Temple and Schur bounds for Ni₄ as a cubane

All 4 sites are Ni²⁺ (s = 1). H = Σ J Sᵢ·Sⱼ over 6 bonds (model values, cm⁻¹):
J = 12 on 1–4, 2–4
J = 8 on 3–4
J = −5 on 1–3
J = −4 on 1–2, 2–3
Bound E(S), the lowest energy of total spin S, and find the ground state's spin.

Bounds are rounded outwards (lower ones down, upper ones up), and the squared elements w and the terms of Schur's sum are rounded up. Errors and differences come from the printed numbers.

With S(…) summing spins, H is H₀ = −5 S₁·S₃ − 4 S(1,3)·S₂ + 12 S(1,2,3)·S₄ plus V = −4 S₃·S₄. If S(1,3) and S(1,2,3) have spins a and b, H₀ has Kambe's levels ε = −0.5 a(a+1) − 8 b(b+1) + 6 S(S+1) + 2. Also −4 S₃·S₄ ≥ −4×1×1 = −4.

By Weyl, a sector's nth level is at least its nth ε − 4; ρ is this bound for n = 2. Its first Kambe state has ⟨H⟩ = η ≥ E, where each bond of V adds J × projection factors × the dot product of the groups it joins. V's squared elements w to other states follow from 6j symbols, and only nonzero ones are listed. Temple gives E ≥ η − Σw/(ρ − η) if η < ρ. The Schur complement gives E ≥ L if L < ρ and Σ w/(ε − 4 − L) ≤ η − L.

S = 2, 6 multiplets: (a, b) = (2, 3) at ε = −61, (2, 2) at −13, (1, 2) at −11, (2, 1) at 19, …
  η = −61 − 4×(1/3)×(−4) = −167/3, between −55.66667 and −55.66666, and ρ = −17.
  To (2, 2) at −13: w = 4²×7/45 < 2.4889
  To (1, 2) at −11: w = 4²×7/15 < 7.4667
  Temple: E ≥ −55.66667 − 9.9556/38.66666 ≥ −55.925.
  Schur: L = −55.914 works, as 2.4889/38.914 + 7.4667/40.914 ≤ 0.06396 + 0.1825 = 0.24646 ≤ 0.24733.

S = 1, 6 multiplets: (a, b) = (2, 2) at ε = −37, (1, 2) at −35, (2, 1) at −5, (1, 1) at −3, …
  η = −37 − 4×(5/12)×(−3) = −32, and ρ = −39.
  To (1, 2) at −35: w = 4²×3/16 = 3
  To (2, 1) at −5: w = 4²×3/16 = 3
  To (1, 1) at −3: w = 4²×5/16 = 5
  Temple fails, as η ≥ ρ.
  Schur: L = −39.419 works, as 3/0.419 + 3/30.419 + 5/32.419 ≤ 7.16 + 0.0987 + 0.1543 = 7.413 ≤ 7.419.

Diagonalization certifies −55.889053 ≤ E(2) ≤ −55.889052. Errors from that upper end, relative to η − E ≈ −55.66666 + 55.889052 = 0.222392, with Schur and Ritz keeping the lowest Kambe states exactly:
  Weyl: ≥ −65 (4097%)
  Temple: ≥ −55.925 (16%)
  1 state: ≥ −55.914 (11%), ≤ −55.66666 (100%)
  2 states: ≥ −55.909 (9.0%), ≤ −55.722 (75%)
  3 states: ≥ −55.88917 (0.053%), ≤ −55.8877 (0.61%)
  5 states: ≥ −55.889092 (0.018%), ≤ −55.88834 (0.32%)
With the true second level, about −11.945, in place of ρ, Temple's formula would give −55.66666 − 9.9556/43.72166 ≈ −55.8944, an error of 2.4%.

For other spins Weyl gives E(3) ≥ −29 from (2, 3), E(0) ≥ −21 from (2, 1), E(4) ≥ 19 from (2, 3). So S = 2 is lowest, by between −39.419 + 55.889052 = 16.470052 and −32 + 55.889053 = 23.889053 cm⁻¹.